A decomino in the magnetic field B = 2

· · · ■ ■
■ ■ ■ ■ ·
■ ■ ■ ■ ·

These unit squares have the origin at the picture's lower left corner. Bound the lowest eigenvalue λ₁ of the continuum (−i∇ − A)², with curl A = B and hard walls.

Bounds, including that on |A|, are rounded outwards (lower ones down, upper ones up). Percentages come from the printed bounds.

The flux is 2×10/2π = 3.18 quanta. Take A = B(0.1x − 0.7y + 0.6, 0.3x − 0.1y − 0.6).

hull corner | A/B | squared
(0, 0) | (0.6, −0.6) | 0.72
(4, 0) | (1, 0.6) | 1.36
(5, 2) | (−0.3, 0.7) | 0.58
(5, 3) | (−1, 0.6) | 1.36
(3, 3) | (−1.2, 0) | 1.44
(0, 2) | (−0.8, −0.8) | 1.28

So |A| ≤ 1.2B, and by the triangle inequality no √λₙ moves faster than 1.2 per unit of B. If the bound so carried for level n exceeds Ritz value n − 1, Lehmann–Goerisch restores tight lower bounds below n. Each step thus spends at least one level. At B = 0, where Lehmann–Goerisch starts the chain from Liu's bound on a higher level, 3.0454 ≤ λ₁ ≤ 3.0455. Each row carries one bound to the next field, checks it against the Ritz value below it, and encloses λ₁ there.

at the old B | new B | carried bound | Ritz | λ₁
λ₂₃ ≥ 38.81 | 0.02 | (√38.81 − 0.024)² ≥ 38.51 | λ₂₂ ≤ 37.82 | 3.045 to 3.046
λ₂₂ ≥ 37.47 | 0.22 | (√37.47 − 0.24)² ≥ 34.58 | λ₂₁ ≤ 34.03 | 3.050 to 3.051
λ₂₁ ≥ 33.73 | 0.24 | (√33.73 − 0.024)² ≥ 33.45 | λ₂₀ ≤ 32.84 | 3.051 to 3.052
λ₂₀ ≥ 32.45 | 0.26 | (√32.45 − 0.024)² ≥ 32.17 | λ₁₉ ≤ 31.80 | 3.052 to 3.053
λ₁₉ ≥ 31.47 | 0.28 | (√31.47 − 0.024)² ≥ 31.20 | λ₁₈ ≤ 30.73 | 3.053 to 3.054
λ₁₇ ≥ 29.79 | 0.5 | (√29.79 − 0.264)² ≥ 26.97 | λ₁₆ ≤ 26.66 | 3.071 to 3.072
λ₁₆ ≥ 26.49 | 0.54 | (√26.49 − 0.048)² ≥ 25.99 | λ₁₅ ≤ 25.68 | 3.075 to 3.076
λ₁₅ ≥ 25.54 | 0.66 | (√25.54 − 0.144)² ≥ 24.10 | λ₁₄ ≤ 23.92 | 3.090 to 3.091
λ₁₃ ≥ 23.30 | 0.7 | (√23.30 − 0.048)² ≥ 22.83 | λ₁₂ ≤ 22.50 | 3.096 to 3.097
λ₁₂ ≥ 22.39 | 0.88 | (√22.39 − 0.216)² ≥ 20.39 | λ₁₁ ≤ 20.29 | 3.125 to 3.126
λ₁₁ ≥ 20.24 | 1.1 | (√20.24 − 0.264)² ≥ 17.93 | λ₁₀ ≤ 17.72 | 3.170 to 3.171
λ₁₀ ≥ 17.69 | 1.2 | (√17.69 − 0.12)² ≥ 16.69 | λ₉ ≤ 16.51 | 3.193 to 3.194
λ₉ ≥ 16.47 | 1.3 | (√16.47 − 0.12)² ≥ 15.51 | λ₈ ≤ 15.31 | 3.219 to 3.220
λ₈ ≥ 15.27 | 1.56 | (√15.27 − 0.312)² ≥ 12.92 | λ₇ ≤ 12.84 | 3.294 to 3.296
λ₇ ≥ 12.77 | 1.68 | (√12.77 − 0.144)² ≥ 11.76 | λ₆ ≤ 11.63 | 3.334 to 3.335
λ₆ ≥ 11.61 | 1.72 | (√11.61 − 0.048)² ≥ 11.28 | λ₅ ≤ 11.13 | 3.347 to 3.349
λ₅ ≥ 11.09 | 1.92 | (√11.09 − 0.24)² ≥ 9.549 | λ₄ ≤ 9.402 | 3.420 to 3.422
λ₄ ≥ 9.316 | 2 | (√9.316 − 0.096)² ≥ 8.739 | λ₃ ≤ 7.243 | 3.45227 to 3.45236

After 18 steps with 1041 quintic functions (4.9 s), 3.45227 ≤ λ₁ ≤ 3.45236, a width of 0.022% of the magnetic shift, which is about 3.45236 − 3.0454 = 0.40696. Also 4.900 ≤ λ₂ ≤ 4.901 and 7.240 ≤ λ₃ ≤ 7.243. The Landau bound λ₁ ≥ B reaches 58% of λ₁, and the diamagnetic bound, which is the field-free 3.0454, reaches 88%. Uncertified, the field-free state has the position covariance C ≈ [0.546, 0.013; 0.013, 0.136], so its shift B² det C/tr C ≈ 0.435 in the best linear gauge is 1.07 times the true one.